Lower bounds from spin-reflection positivity for an acyclic C₁₁H₁₃ radical in the Pariser–Parr–Pople model

The molecule is C₁₁H₁₃, with the SMILES [CH2]C=C(C=C)C=C(C=C)C=C. Its 11 carbons, numbered in that order, have one π orbital each, and the 10 bonds are 1–2–3–4–5, 6–7–8–9, 10–11, 3–6 and 7–10. The Hamiltonian is H = −t Σ hᵢⱼ + U Σ nᵢ↑nᵢ↓ + Σ Vᵢⱼ(nᵢ − 1)(nⱼ − 1), where hᵢⱼ = Σσ (c†ᵢσ cⱼσ + h.c.) hops along a bond. Here t = 2.4 eV and U = 11.26 eV. The geometry is idealized as flat, with bonds of 1.4 Å and 120° angles; 1–2–3–4, 6–3–4–5, 2–3–6–7, 3–6–7–8, 10–7–8–9 and 6–7–10–11 are trans. The last sum has each pair of atoms once. At r Å apart, Vᵢⱼ is Ohno's form U/√(1 + (Ur/14.4)²) rounded to 0.01 eV, which at the shortest distances gives 7.59 eV at 1.40 Å, 5.25 eV at 2.425 Å and 4.68 eV at 2.80 Å.

E(M) is the lowest energy of this finite lattice model with 11 π electrons and Sᶻ = M, that is, with total spin at least M. We certify these energies and the spin gap.

Bounds are rounded outwards (lower ones down, upper ones up), unless marked ≈. Differences and percentages come from the printed numbers, and errors marked < are rounded up.

Atoms 1, 3, 5, 7, 9 and 11 form one sublattice, against five in the other, and we start from half the difference, M = 1/2. Exchange particles and holes for the down spins, with a sign on one sublattice. A state becomes a 462×462 matrix W, indexed by the occupations a of six up electrons and b of six down holes. H acts as L(W) = TW + WT + D∘W, where T is the spinless hopping, ∘ multiplies entries, and D(a, b) = ½Σᵢⱼ Vᵢⱼ(aᵢ − bᵢ)(aⱼ − bⱼ) with Vᵢᵢ = 11.26 eV. Moving one electron from atom 1 to 2 costs D = 11.26 − 7.59 = 3.67 eV. The matrix V has no eigenvalue below 1.79 eV, so the cross term −a·Vb is minus a Gram matrix.

Replacing a Hermitian W by |W| can't raise that term and changes no other, so some lowest state has W₀ ⪰ 0 (Lieb). If W ≻ 0 and L(W) ⪰ eW, then E(1/2) tr(W₀W) = tr(W₀L(W)) ≥ e tr(W₀W). This matrix form of Barta's bound needs only 462×462 factorizations for 213,444 amplitudes. The Hückel levels are ±5.126, ±4.157, ±2.400 (twice), ±1.589 and 0 eV. W = 1 has L(W) = 2T, so the lowest six give e ≈ 2×(−15.672) = −31.344 eV. The best determinant found gives −20.55390 eV and a converged Lanczos vector −22.05200 eV. Errors below are measured from the latter, as shares of the correlation energy between the two, 1.49810 eV.

The matrix exp(−βT) is a projected spin-density-wave state, and multiplying its entries by exp(−gD), a Jastrow factor, keeps it positive (β and g are in 1/eV). With tr W² = 1 and δ = 10⁻⁷ added to the diagonal, the largest e and the Rayleigh quotient bracket E(1/2) (a dash is below −100):

β | g = 0 | g = 0.02 | g = 0.05 | g = 0.07 | g = 0.1
0.3 | [−29.1, −19.5] | [−24.3, −19.2] | [−24.0, −18.6] | [−24.2, −18.1] | [−24.8, −17.2]
0.5 | [–, −20.8] | [−65, −21.05] | [−25.1, −21.11] | [−22.97, −20.9] | [−23.6, −20.5]
0.7 | [–, −20.7] | [–, −21.21] | [−41, −21.62] | [−25.6, −21.69] | [−23.6, −21.55]
1.5 | [–, −20.0] | [–, −20.7] | [−68, −21.46] | [−47, −21.74] | [−37, −21.88]
3 | [–, −19.8] | [–, −20.5] | [−97, −21.32] | [−76, −21.62] | [−72, −21.80]
10 | [–, −19.8] | [–, −20.5] | [–, −21.31] | [–, −21.61] | [–, −21.79]

The best lower bound here, at β = 0.5 and g = 0.07, errs by 61%, and the best upper bound, at β = 1.5 and g = 0.1, by 11%. The latter state's own lower bound is worse than that of W = 1. Lanczos vectors grown from W = 1 needn't be positive, so δ is tuned for their lower bounds.

steps | least eigenvalue of W | δ | E(1/2) ≥ | error | E(1/2) ≤ | error
4 | −0.04 | 0.1 | −26.13 | 272% | −17.618 | 296%
8 | −0.01 | 0.1 | −23.58 | 102% | −21.607 | 30%
12 | −0.004 | 0.1 | −24.74 | 179% | −22.016 | 2.4%
16 | −6×10⁻⁴ | 0.01 | −23.03 | 65% | −22.0501 | 0.13%
24 | −2×10⁻⁵ | 3×10⁻⁴ | −22.150 | 6.5% | −22.05199 | 0.00067%
32 | −2×10⁻⁶ | 10⁻⁵ | −22.0556 | 0.24% | −22.05200 | <0.0007%

After 84 Lanczos steps, W's eigenvalues begin 0.906, 0.203, 0.173, 0.166 and 0.163, and six of the 462 are below 10⁻⁷. With δ = 10⁻⁷ it proves −22.05202 ≤ E(1/2) ≤ −22.05200 eV, in 2.1 s. Other sectors go the same way.

M | size of W | free electrons | E(M) ≥ | E(M) ≤ | E(M) − E(M − 1)
1/2 | 462 | −31.344 | −22.0521 | −22.0520 | –
3/2 | 330 | −28.166 | −19.5759 | −19.5757 | [2.4761, 2.4764]
5/2 | 165 | −23.366 | −16.3104 | −16.3103 | [3.2653, 3.2656]
7/2 | 55 | −18.566 | −12.9678 | −12.9677 | [3.3425, 3.3427]
9/2 | 11 | −10.252 | −6.9338 | −6.9337 | [6.0339, 6.0341]
11/2 | 1 | 0.000 | 0.0000 | 0.0000 | [6.9337, 6.9338]

So the ground state is a doublet, and the lowest state of higher spin is 2.4761 to 2.4764 eV above it, against 3.178 eV for free electrons.